The monomer–dimer gas on a two-dimensional net with coordination 5 and 7

The infinite net has sites A, B, C and D in each cell (r₁,r₂). The bonds are A–A(0,1), A–B, A–D(−1,−1), A–D(−1,1), B–B(0,1), B–C(0,−1), B–C(0,1), C–C(0,1), C–D, C–D(0,−1), C–D(0,1), D–D(0,1) and their translates, where a bare letter means cell 0. Dimers cover bonds, no two sharing a site, with activity z = 2. Bound the pressure p = lim (ln Z)/N per site.

Bounds are rounded outwards (lower ones down, upper ones up), and the gaps between them come from the printed numbers.

By Heilmann–Lieb the matching polynomial's roots are real, with squares x ≤ 4(7 − 1) = 24. So p is the mean of g(x) = ½ ln(1 + 2x), whose derivatives alternate in sign. By Godsil, ⟨xᵏ⟩ counts closed walks of length 2k on the tree of self-avoiding paths.

From A or B, the paths of 1, 2, … steps number 5, 24, 128, 630, 2982, and the closed walks of 2, 4, … steps 5, 5² + 3×4 + 2×6 = 49, 5³ + 2×5×24 + 3×4² + 2×6² + 128 = 613, then 8735 and 134577.
From C or D, the paths of 1, 2, … steps number 7, 38, 184, 846, 3854, and the closed walks of 2, 4, … steps 7, 7² + 2×4 + 5×6 = 87, 7³ + 2×7×38 + 2×4² + 5×6² + 184 = 1271, then 20009 and 328615.
With four rings of 3 bonds per cell, the mean first departs from that on the tree of all non-reversing paths at k = 3: 948 − 6×4/4 = 942.

For k = 0, 1, …, the moments mₖ = ⟨xᵏ⟩ begin 1, 6, 68, 942, 14372, 231596, 3861683, 65880436. The means of (24 − x)xᵏ begin 18, 76, 690, 8236, 113332, 1696621.

A Gauss, Radau or Lobatto rule replaces the spectrum by a few weighted nodes with the same moments up to order K, fixing none, one or both ends of x's range as nodes. The others are the roots of a polynomial that is orthogonal under the weight which vanishes at those ends. The rule integrates a Hermite interpolant of g, whose remainder has one sign, so rules with a node at 0 give lower bounds and the others upper bounds.
K = 1: Lobatto gives (3/4) g(0) + (1/4) g(24), so p ≥ 0.486.
   Gauss gives g(6), so p ≤ 1.283.
K = 2: Radau gives (8/17) g(0) + (9/17) g(34/3), so p ≥ 0.837.
   Radau gives (81/89) g(38/9) + (8/89) g(24) ≈ 1.022 + 0.175, so p ≤ 1.197.
K = 3: Lobatto gives 0.4012 g(0) + 0.56102 g(345/38) + (257/6804) g(24) ≈ 0 + 0.8283 + 0.0735, so p ≥ 0.901.
   Gauss, from the roots of 16x² − 267x + 514, gives 0.69138 g(2.2206) + 0.3086 g(14.47) ≈ 0.5856 + 0.5245, so p ≤ 1.111.
K = 4: Radau, from the roots of 257x² − 5544x + 22483, gives 0.2978 g(0) + 0.4976 g(5.414) + 0.204589 g(16.1577) ≈ 0 + 0.6147 + 0.3586, so p ≥ 0.973.
   Radau, from the roots of 1661x² − 23952x + 37459, gives 0.6282 g(1.785) + 0.35579 g(12.635) + 0.01597 g(24) ≈ 0.4773 + 0.5814 + 0.0311, so p ≤ 1.090.
K = 5: Lobatto, from the roots of 37459x² − 732598x + 2591846, gives 0.2704 g(0) + 0.4808 g(4.638) + 0.2423 g(14.92) + 0.006458 g(24) ≈ 0 + 0.560 + 0.415 + 0.013, so p ≥ 0.988.
   Gauss, from the roots of 1339x³ − 35240x² + 223190x − 204158, gives 0.49478 g(1.0967) + 0.354765 g(8.138) + 0.150457 g(17.08) ≈ 0.2872 + 0.5054 + 0.2678, so p ≤ 1.061.

Gaps are relative to the last row's midpoint, p ≈ 1.03, and K = 9 is skipped.
K | p ≥ | p ≤ | gap/p
6 | 1.010 | 1.054 | 4.3%
7 | 1.014 | 1.044 | 2.9%
8 | 1.022 | 1.041 | 1.8%
10 | 1.0274 | 1.0353 | 0.77%
These rules and 10 exact moments took 0.9 s. The Mayer series begins 6 − 68 + 1256 − 28744 ≈ −27550, with growing terms. At K = 8, knowing only x ≤ 48 gives p ≤ 1.043, and having no ceiling p ≤ 1.044, which multiply the gap by 1.1 and 1.2.

The covered share of the sites is ρ = ⟨zx/(1 + zx)⟩. Its derivatives in x alternate too, and the rules without the top node are Padé approximants. These are the first few.
ρ ≤ 6z/(1 + 6z) ≤ 0.9231
ρ ≥ 18z/(3 + 34z) ≥ 0.5070
ρ ≤ (96z + 514z²)/(16 + 267z + 514z²) ≤ 0.8627
ρ ≥ (1542z + 15788z²)/(257 + 5544z + 22483z²) ≥ 0.6540
ρ ≤ (8034z + 120388z² + 204158z³)/(1339 + 35240z + 223190z² + 204158z³) ≤ 0.8203
K = 10 gives 0.750 ≤ ρ ≤ 0.779. The Bethe approximation, which ignores rings, gives p ≈ 1.0305, and that is not excluded by the bounds.